Order of two Bloch levels at Γ in an orthorhombic lattice with space group Pbam

A particle in the infinite continuum has H = −∇² + V, with

V = −0.8 C₁ − 0.6 C₂ + C₃
C₁ = cos z
C₂ = cos x cos y
C₃ = sin x sin 2y cos z

The coordinates are the phases bᵢ·r of the cell's reciprocal basis, so ∇² = ∂x² + 0.75∂y² + 1.25∂z², with energies in units of ħ²b₁²/2m. Reciprocal vectors G = (h, j, l) have integer entries, and |G|² = h² + 0.75j² + 1.25l².

At Bloch vector k = (0, 0, 0), sector A is even under (x, y, z) → (x + π, −y + π, z), and odd under (−x + π, y + π, z) and (−x, −y, −z). Sector B is odd under (−x + π, y + π, z), (−x + π, y + π, −z) and (x + π, −y + π, z). Bound their lowest levels, E_A and E_B, and Δ = E_B − E_A.

Bounds are rounded outwards (lower ones down, upper ones up). Percentages and bounds on Δ come from the printed numbers.

Term by term V ≥ −(0.8×1 + 0.6×1 + 1×1) = −2.4, and subdividing the cell proves V ≥ v = −1.9.

Sector A has symmetrized waves of kinetic energy 0.75, 1.75, 2, …, of which eleven are needed.

function | kinetic energy t | mean square
f₁ = sin y | 0.75 | 1/2
f₂ = sin x cos y | 1.75 | 1/4
f₃ = sin y cos z | 2 | 1/4
f₄ = sin x cos y cos z | 3 | 1/8
f₅ = cos x sin 2y | 4 | 1/4
f₆ = cos x sin 2y cos z | 5.25 | 1/8
f₇ = sin y cos 2z | 5.75 | 1/4
f₈ = sin x cos y cos 2z | 6.75 | 1/8
f₉ = sin x cos 3y | 7.75 | 1/4
f₁₀ = sin x cos 3y cos z | 9 | 1/8
f₁₁ = sin x cos 3y cos 2z | 12.75 | 1/8

C₁f₁ = f₃
C₂f₁ = (1/2) f₅
C₃f₁ = (1/2) f₄ − (1/2) f₁₀
Vf₁ = −0.8 f₃ + 0.5 f₄ − 0.3 f₅ − 0.5 f₁₀
C₁f₃ = (1/2) f₁ + (1/2) f₇
C₂f₃ = (1/2) f₆
C₃f₃ = (1/4) f₂ + (1/4) f₈ − (1/4) f₉ − (1/4) f₁₁
Vf₃ = −0.4 f₁ + 0.25 f₂ − 0.3 f₆ − 0.4 f₇ + 0.25 f₈ − 0.25 f₉ − 0.25 f₁₁

So f₁ has energy θ = 0.75, and squared couplings (after normalization) w₃ = 0.8²/2 = 0.32, w₄ = 0.5²/4 = 0.0625, w₅ = 0.3²/2 = 0.045 and w₁₀ = 0.5²/4 = 0.0625. Orthogonal to f₁ and f₃, H ≥ t + v ≥ 1.75 − 1.9 = −0.15. So E = −0.186 is a lower bound if the Schur complement of H − E on f₁ and f₃ is nonnegative. Each other function lowers that by at most the product of its couplings over t + v − E, which leaves 1/2 × [[a, b], [b, c]], with
a = 0.936 − 0.0625/1.286 − 0.045/2.286 − 0.0625/7.286 ≥ 0.8591
c = 1.093 − 0.03125/0.036 − 0.0225/3.536 − 0.08/4.036 − 0.015625/5.036 − 0.03125/6.036 − 0.015625/11.036 ≥ 0.189
b = −0.4
As a > 0 and ac ≥ b², E_A ≥ −0.186. From above, f₁ + u f₃ has energy (0.75 − 0.8 u + u²)/(1 + 0.5 u²), and u = 0.54 gives E_A ≤ 0.533.

Sector B starts at t = 0.75, 1, 1.75, …, of which nine are needed.

function | t | mean square
g₁ = cos y | 0.75 | 1/2
g₂ = cos x | 1 | 1/2
g₃ = cos y cos z | 2 | 1/4
g₄ = cos x cos z | 2.25 | 1/4
g₅ = sin x sin y cos z | 3 | 1/8
g₆ = cos x cos 2y | 4 | 1/4
g₇ = cos 2x cos y | 4.75 | 1/4
g₈ = sin 2x sin 2y cos z | 8.25 | 1/8
g₉ = sin x sin 3y cos z | 9 | 1/8

C₁g₁ = g₃
C₂g₁ = (1/2) g₂ + (1/2) g₆
C₃g₁ = (1/2) g₅ + (1/2) g₉
Vg₁ = −0.3 g₂ − 0.8 g₃ + 0.5 g₅ − 0.3 g₆ + 0.5 g₉
C₁g₂ = g₄
C₂g₂ = (1/2) g₁ + (1/2) g₇
C₃g₂ = (1/2) g₈
Vg₂ = −0.3 g₁ − 0.8 g₄ − 0.3 g₇ + 0.5 g₈

Here θ = 0.75, and w₂ = 0.3² = 0.09, w₃ = 0.8²/2 = 0.32, w₅ = 0.5²/4 = 0.0625, w₆ = 0.3²/2 = 0.045 and w₉ = 0.5²/4 = 0.0625. Keeping g₁ and g₂, with E = −0.29 below 1.75 − 1.9:
a = 1.04 − 0.32/0.39 − 0.0625/1.39 − 0.045/2.39 − 0.0625/7.39 ≥ 0.147
c = 1.29 − 0.32/0.64 − 0.045/3.14 − 0.0625/6.64 ≥ 0.766
b = −0.3
As a > 0 and ac ≥ b², E_B ≥ −0.29. From above, g₁ + u g₂ has energy (0.75 − 0.6 u + u²)/(1 + u²), and u = 0.67 gives E_B ≤ 0.56.

So far −0.823 ≤ Δ ≤ 0.746, which leaves the order open. Now let P project on a sector's n functions of least kinetic energy, listed above or not. Ritz's upper bound ignores the rest. Schur's lower bound keeps the couplings to them, but lowers V to −1.9 among them. Aronszajn's lowers W = V + 1.9 ≥ 0 to WP(PWP)⁻¹PW, and also bounds the second level, which Temple's inequality needs.

sector | n | Ritz (upper) | Schur | Aronszajn | Temple | (upper − best lower)/splitting | time
A | 1 | 0.75 | −0.25 | −0.16 | no bound | 503% | 4 ms
A | 3 | 0.53 | 0.34 | 0.38 | 0.08 | 83% | 4 ms
A | 7 | 0.482 | 0.453 | 0.455 | 0.352 | 15% | 4 ms
A | 16 | 0.4688 | 0.4591 | 0.4595 | 0.4021 | 5.1% | 5 ms
A | 37 | 0.461162 | 0.461104 | 0.461105 | 0.460304 | 0.032% | 8 ms
A | 82 | 0.46111055 | 0.46110986 | 0.46110987 | 0.46109300 | 0.00038% | 17 ms
B | 1 | 0.75 | −0.97 | −0.91 | no bound | 918% | 4 ms
B | 3 | 0.56 | −0.32 | −0.15 | no bound | 393% | 4 ms
B | 7 | 0.301 | 0.273 | 0.274 | 0.101 | 15% | 4 ms
B | 16 | 0.2885 | 0.2782 | 0.2787 | 0.1823 | 5.4% | 5 ms
B | 36 | 0.280284 | 0.280240 | 0.280241 | 0.279270 | 0.024% | 7 ms
B | 81 | 0.28024528 | 0.28024454 | 0.28024454 | 0.28021663 | 0.00041% | 17 ms

Hence −0.18086601 ≤ Δ ≤ −0.18086459, and B is lower. Among all the levels at this k (uncertified), E_A is band 3 and E_B is band 2.

First-order perturbation theory gives Δ = 0, missing the splitting. Second order gives 0.75 − 0.32/1.25 − 0.0625/2.25 − 0.045/3.25 − 0.0625/8.25 ≈ 0.4448 for A, which is provably too low, by about 9.0% of |Δ|. For B it gives 0.75 − 0.09/0.25 − 0.32/1.25 − 0.0625/2.25 − 0.045/3.25 − 0.0625/8.25 ≈ 0.0848, which is provably too low, by about 108% of |Δ|.

Against E_A ≈ 0.46111, at n = 7 the Ritz value, 0.48119, is 0.02008 too high and the Schur bound, 0.45345, is 0.00766 too low. The omitted part of the state has mean kinetic energy 6.8 and mean potential −0.4 (uncertified), where the bound assumes −1.9. Giving every omitted function the least of their kinetic energies, 5.25, makes the Schur bound 0.43674, which multiplies its error by 3.2. Using the floor −2.4 instead makes the Schur bound 0.44932, which multiplies its error by 1.5.